Relaxation rate of a birth–death process with cooperatively repressed production

A count n = 0, 1, 2, … rises by one at rate b(n) = 0.25n(n − 1) + 100/(n² + 4) (pairwise autocatalysis + cooperatively repressed production) and falls by one at rate d(n) = n + n(n − 1) (decay + pairwise competition). Bound the generator's gap Δ, with no cut-off on n.

Bounds are rounded outwards (lower ones down, upper ones up), and the constant B in Hardy's inequality is rounded up. Percentages come from the printed bounds.

For any observable f, the differences f(n+1) − f(n) decay under a tridiagonal matrix whose row n is −d(n), a(n) = b(n) + d(n+1), −b(n+1). Constants drop out, so its lowest level is Δ. A positive trial vector with successive ratios v(n) gives Chen's Barta-type bound Δ ≥ inf κ(n), κ = a(n) − d(n)/v(n−1) − b(n+1)v(n).
With v = 1, κ = (3n⁵ + 8n⁴ + 31n³ + 42n² + 476n + 240)/[2(n² + 2n + 5)(n² + 4)], and runs 6, 10, 229/26, 213/26, 248/29, 274/29, …. Its least value is at n = 0, so Δ ≥ 6.

From π(n+1)/π(n) = b(n)/d(n+1), the equilibrium π runs 0.0021, 0.052, 0.261, 0.378, 0.217, 0.069, 0.016, 0.0033, …, with median 3. Hardy's inequality gives Δ ≥ 1/(4B), where B is the largest product of a tail's probability and the resistance Σ1/(πb) between it and the median. From the unrounded π, the largest on each side are 0.316 × 0.294 for n ≤ 2 and 0.307 × 0.288 for n ≥ 4. So Δ ≥ 1/(4 × 0.093) ≥ 2.68.

To force κ ≥ x, take p(n) = b(n+1)v(n) from the pivots p(n) = a(n) − x − b(n)d(n)/p(n−1):
n | b | d | a | p at x = 8.7, rounded down | at 8.8, up
0 | 25 | 0 | 26 | 17.3 | 17.2
1 | 20 | 1 | 24 | 14.1 | 14.1
2 | 13 | 4 | 22 | 9.61 | 9.52
3 | 239/26 | 9 | 655/26 | 7.88 | 7.71
4 | 8 | 16 | 33 | 8.05 | 7.6
5 | 245/29 | 25 | 1289/29 | 9.51 | 7.86
6 | 10 | 36 | 59 | 12.4 | 4.4
7 | 1313/106 | 49 | 8097/106 | – | −70.3
As p(6) ≥ b(7), continue with v = 1. Then κ(7 + j) − 8.7 ≥ (15j⁵ + 478j⁴ + 6015j³ + 36660j² + 106460j + 115912)/[10(j² + 14j + 53)(j² + 16j + 68)] ≥ 0, so Δ ≥ 8.7. The pivot −70.3 shows that a finite block has a level at or below 8.8, so Δ ≤ 8.8.

The same two tests, with x optimized:
pivots kept | tail v | Δ ≥ | Δ ≤ | width over the best upper bound | seconds
2 | 21/20 | 8.22 | 20.5 | 141% | 0.2
4 | 51/50 | 8.57 | 11.4 | 32% | 0.2
6 | 1 | 8.679 | 9.06 | 4.4% | 0.2
7 | 1 | 8.707 | 8.820 | 1.3% | 0.2
9 | 1 | 8.72004 | 8.7278 | 0.089% | 0.2
11 | 1 | 8.72092 | 8.72137 | 0.0052% | 0.2
13 | 1 | 8.72097 | 8.72100 | <0.001% | 0.2

So 8.72097 ≤ Δ ≤ 8.72100, a width of under 0.001% of the upper bound. Hardy reaches 31% of that bound, and v = 1 reaches 69%. The test function n has ⟨b⟩/Var n ≈ 10.5/1.20, about 1.00 times that bound (uncertified).